Anisotropic Rabi model: bounds on ⟨σz⟩

A doublet (σz = ±1, σ₊ = σ₋† = |↑⟩⟨↓|) couples to an untruncated oscillator a. In units of a's quantum,
H = a†a + 2.5σz + 0.6(aσ₊ + a†σ₋) + 0.4(a†σ₊ + aσ₋).
Enclose ⟨σz⟩ in the lowest of the states that H connects to |0,↓⟩ (no quanta).

Bounds are rounded outwards (lower ones down, upper ones up), and pivots are rounded down. Widths come from the printed numbers.

aσ₊ annihilates |0,↓⟩, and a†σ₊ and a†σ₋ alternately generate |0,↓⟩, |1,↑⟩, |2,↓⟩, |3,↑⟩, |4,↓⟩, …. In this chain d(n) = ⟨n|H|n⟩ and β(n) = ⟨n−1|H|n⟩², counting sites from 0.
|2j,↓⟩: d(2j) = 2j − 2.5, β(2j) = 0.36(2j).
|2j+1,↑⟩: d(2j+1) = (2j+1) + 2.5 = 2j + 3.5, β(2j+1) = 0.16(2j+1).
Thus d = −2.5, 3.5, −0.5, 5.5, 1.5, 7.5, 3.5, 9.5, … and β = 0, 0.16, 0.72, 0.48, 1.44, 0.8, 2.16, 1.12, ….

The lowest state is a trial state for H + εσz, whose lowest level therefore obeys E(ε) ≤ E(0) + ε⟨σz⟩. So E(0) is needed from above, and E(±ε) from below. The state ψ = (100, −7, 3) has Σψ² = 10058 and Σdψ² = −25000 + 171.5 − 4.5 = −24833, and the links subtract 2(700√0.16 + 21√0.72) ≥ 595.6, so ⟨H⟩ ≤ (−24833 − 595.6)/10058 ≤ −2.5281. Its own value of σz, (−10000 + 49 − 9)/10058 ≈ −0.990, is no bound.

For ε = 0.05, d(2j) = 2j − 2.55 and d(2j+1) = 2j + 3.55. For any weight q > 0, a link can lower the energy by at most qψ(n)² + (β/q)ψ(n−1)², by a completed square. So H ≥ diag R, with R(n) = d(n) − q(n) − β(n+1)/q(n+1) and q(0) = 0. The weights q(2j) = 0.8(2j) and q(2j+1) = 0.8(2j+1) give
R(2j) = 2j − 2.55 − 0.8(2j) − 0.2 = 0.4j − 2.75,
R(2j+1) = 2j + 3.55 − 0.8(2j+1) − 0.45 = 0.4j + 2.3.
Beyond site 3, R(n) ≥ R(4) = −1.95 ≥ x = −2.5779, so there the pivots of H − x, eliminated inwards by p(n) = d(n) − x − β(n+1)/p(n+1), are at least q(n). From q(4) = 3.2, rounding down:
p(3): 8.1279 − 1.44/3.2 → 7.6779
p(2): 2.0279 − 0.48/7.6779 → 1.9653
p(1): 6.1279 − 0.72/1.9653 → 5.7615
p(0): 0.0279 − 0.16/5.7615 → 0.0001
All are positive, so E(0.05) ≥ −2.5779.

For ε = −0.05, d(2j) = 2j − 2.45 and d(2j+1) = 2j + 3.45. The same q gives R(2j) = 0.4j − 2.65 and R(2j+1) = 0.4j + 2.2. Beyond site 3, R(n) ≥ R(4) = −1.85 ≥ x = −2.4789, and from q(4) = 3.2:
p(3): 7.9289 − 1.44/3.2 → 7.4789
p(2): 2.0289 − 0.48/7.4789 → 1.9647
p(1): 5.9289 − 0.72/1.9647 → 5.5624
p(0): 0.0289 − 0.16/5.5624 → 0.0001
So E(−0.05) ≥ −2.4789.

Hence ⟨σz⟩ ≥ (−2.5779 + 2.5281)/0.05 = −0.996 and ⟨σz⟩ ≤ (−2.5281 + 2.4789)/0.05 = −0.984. With more digits in the energies:
last site kept | ε | lower | upper | width/range of σz
1 | ±0.1 | −1.012 | −0.968 | 0.022
1 | ±0.01 | −1.21 | −0.77 | 0.22
1 | ±0.001 | −3.13 | 1.15 | 2.1
3 | ±0.1 | −0.99043 | −0.98966 | 3.9e-4
3 | ±0.01 | −0.99043 | −0.98969 | 3.7e-4
3 | ±0.001 | −0.9934 | −0.9867 | 0.0034
6 | ±0.1 | −0.99040 | −0.98970 | 3.5e-4
6 | ±0.01 | −0.990097 | −0.990026 | 3.6e-5
6 | ±0.001 | −0.9900654 | −0.9900581 | 3.7e-6

The curvature −E″(0) ≈ 0.0070 adds about 0.0070|ε| to the width at small ε, while errors in the energies are divided by |ε|. From the row with last site 6 and ε = ±0.001, −0.9900654 ≤ ⟨σz⟩ ≤ −0.9900581.